Free energy of the Ising antiferromagnet in a field on the trilayer square lattice

The infinite trilayer square lattice has sites A, B and C in each cell (x,y). The bonds are A–A(1,0), A–A(0,1), A–B, B–B(1,0), B–B(0,1), B–C, C–C(1,0), C–C(0,1) and their translates, where a bare letter means cell 0. Each site has a spin + or −, and δᵢⱼ is 1 for equal spins and 0 otherwise, while uᵢ is 1 for + and 0 for −. The Boltzmann weight has a factor (3/4)^δᵢⱼ for each bond and 4^uᵢ for each site. Up to a shift of the energy's zero, that is H = −ΣJσᵢσⱼ − hΣσᵢ with βJ = −0.144 and βh = 0.693. Z sums these weights on a box of N sites with free boundaries. Bound p = lim (ln Z)/N, which is −βf per site.

Bounds are rounded outwards (lower ones down, upper ones up), and the gaps between them come from the printed numbers.

Give the states +, − independent probabilities (7/10, 3/10) on A and C; (2/3, 1/3) on B. By Gibbs–Bogoliubov, p is at least any state's entropy plus its mean log weight, here 0.61941 + 1.52148 ln(3/4) + (31/45) ln 4, so p ≥ 1.1367.

Order the sites by y, then x, then letter, and write the weight as a product of one factor W per site, which depends on that site and on a few earlier ones, its shield. Summing over the last site turns its W into a number R(shield), and so on backwards, so each site multiplies Z by between min R and max R. Moving a positive factor from some sites in one W to their translates in another leaves p unchanged, and can make R more even. Each site is numbered 0, and its shield 1, 2, … is the first k of its list, but always includes those before the semicolon, with which it interacts.
A: A(−1,0), A(0,−1); B(−1,0), B(0,−1), A(1,−1), B(1,−1), C(−1,0), A(2,−1), C(0,−1), B(2,−1)
B: A, B(−1,0), B(0,−1); C(−1,0), B(1,−1), C(0,−1), C(1,−1), B(2,−1), A(1,−1), C(2,−1)
C: B, C(−1,0), C(0,−1); C(1,−1), B(1,−1), C(2,−1), A, B(−1,0), B(2,−1), A(1,−1)

With nothing moved, only the sites that interact with site 0 matter.
A: W = (3/4)^(δ₀₁ + δ₀₂) · 4^u₀, so R(++) = 9/4 + 1 = 13/4, R(+−) = R(−+) = 3 + 3/4 = 15/4, R(−−) = 4 + 9/16 = 73/16.
B: W = (3/4)^(δ₀₁ + δ₀₂ + δ₀₃) · 4^u₀, so R(+++) = 27/16 + 1 = 43/16, R(++−) = R(+−+) = R(−++) = 9/4 + 3/4 = 3, R(+−−) = R(−+−) = R(−−+) = 3 + 9/16 = 57/16, R(−−−) = 4 + 27/64 = 283/64.
C: W = (3/4)^(δ₀₁ + δ₀₂ + δ₀₃) · 4^u₀, so R(+++) = 27/16 + 1 = 43/16, R(++−) = R(+−+) = R(−++) = 9/4 + 3/4 = 3, R(+−−) = R(−+−) = R(−−+) = 3 + 9/16 = 57/16, R(−−−) = 4 + 27/64 = 283/64.
Hence 13/4 × 43/16 × 43/16 ≤ e^(3p) ≤ 73/16 × 283/64 × 283/64, and 1.051 ≤ p ≤ 1.497.

At k = 2, move factors from 1 of A to 0 of A; 2 of A to 0 of A; 2 of B to 0 of B; 3 of B to 0 of B; 1 of C to 0 of B; 2 of C to 0 of C and 3 of C to 0 of C.
A: W = (3/4)^(δ₀₁ + δ₀₂) · 4^u₀ · (7/8)^(2u₀ − u₁ − u₂), so R(++) = 9/4 + 64/49 = 697/196, R(+−) = R(−+) = 21/8 + 6/7 = 195/56, R(−−) = 49/16 + 9/16 = 29/8.
B: W = (3/4)^(δ₀₁ + δ₀₂ + δ₀₃) · 4^u₀ · (6/7)^(2u₀ − u₂ − u₃) · (7/8)^u₀, so R(+++) = 1.477 + 1.361 = 2.838, R(++−) = R(+−+) = 1.688 + 0.875 = 2.563, R(+−−) = 1.9286 + 0.5625 ≈ 2.491, R(−++) = 1.969 + 1.021 = 2.990, R(−+−) = R(−−+) = 2.250 + 0.656 = 2.906, R(−−−) = 2.571 + 0.422 = 2.993.
C: W = (3/4)^(δ₀₁ + δ₀₂ + δ₀₃) · 4^u₀ · (8/7)^(−2u₀ + u₁ + u₂ + u₃), so R(+++) = 27/14 + 512/343 = 2347/686, R(++−) = R(+−+) = R(−++) = 9/4 + 48/49 = 633/196, R(+−−) = R(−+−) = R(−−+) = 21/8 + 9/14 = 183/56, R(−−−) = 49/16 + 27/64 = 223/64.
Hence, rounding outwards, 195/56 × 2.491 × 633/196 ≤ e^(3p) ≤ 29/8 × 2.994 × 223/64, and 1.110 ≤ p ≤ 1.211.

Next, arbitrary moved factors are optimized for each side separately, the lower one by a local search. The upper bound is then the Markov entropy decomposition, which replaces the entropy per site by that of a site given its shield. Gaps are relative to Δ = p − 1.0027, the gain over uniformly random states, which is 0.155 at the midpoint of the best bounds.
k | shield states | p ≥ | p ≤ | gap/Δ | time
2 | 20 | 1.141 | 1.189 | 31% | 0.2 s
3 | 24 | 1.143 | 1.181 | 25% | 0.2 s
4 | 48 | 1.148 | 1.172 | 15% | 0.3 s
5 | 96 | 1.152 | 1.164 | 7.7% | 0.4 s
6 | 192 | 1.1545 | 1.1597 | 3.4% | 0.4 s
7 | 384 | 1.1549 | 1.1590 | 2.6% | 0.5 s
8 | 768 | 1.1558 | 1.1586 | 1.8% | 0.9 s
9 | 1,536 | 1.1566 | 1.1581 | 0.97% | 3 s
10 | 3,072 | 1.1568 | 1.1580 | 0.77% | 17 s

Adding B(1,−1) for A, C(0,−1) for B and C(2,−1) for C at k = 6 divides the gap by 2.3. The Bethe approximation, 1.1568, is not excluded by the bounds. At k = 7, the upper bound is 1.497 with nothing moved, 1.1887 with one-site factors, 1.1599 with pairs, 1.1591 with triples and 1.1590 with four-site factors, as with all factors.

The local distribution that attains the k = 10 upper bound has, uncertified, ⟨δᵢⱼ⟩ = 0.506 and ⟨uᵢ⟩ = 0.680, against 0.571 and 0.689 in the product state. With the weight 4^(uᵢ) changed to w^(uᵢ), w = 40/11 gives p ≤ 1.0938 and w = 22/5 gives p ≤ 1.2234. As p is convex in ln w, with slope ⟨uᵢ⟩, chords to p ≥ 1.1568 prove 0.660 ≤ ⟨uᵢ⟩ ≤ 0.699, averaged over sites.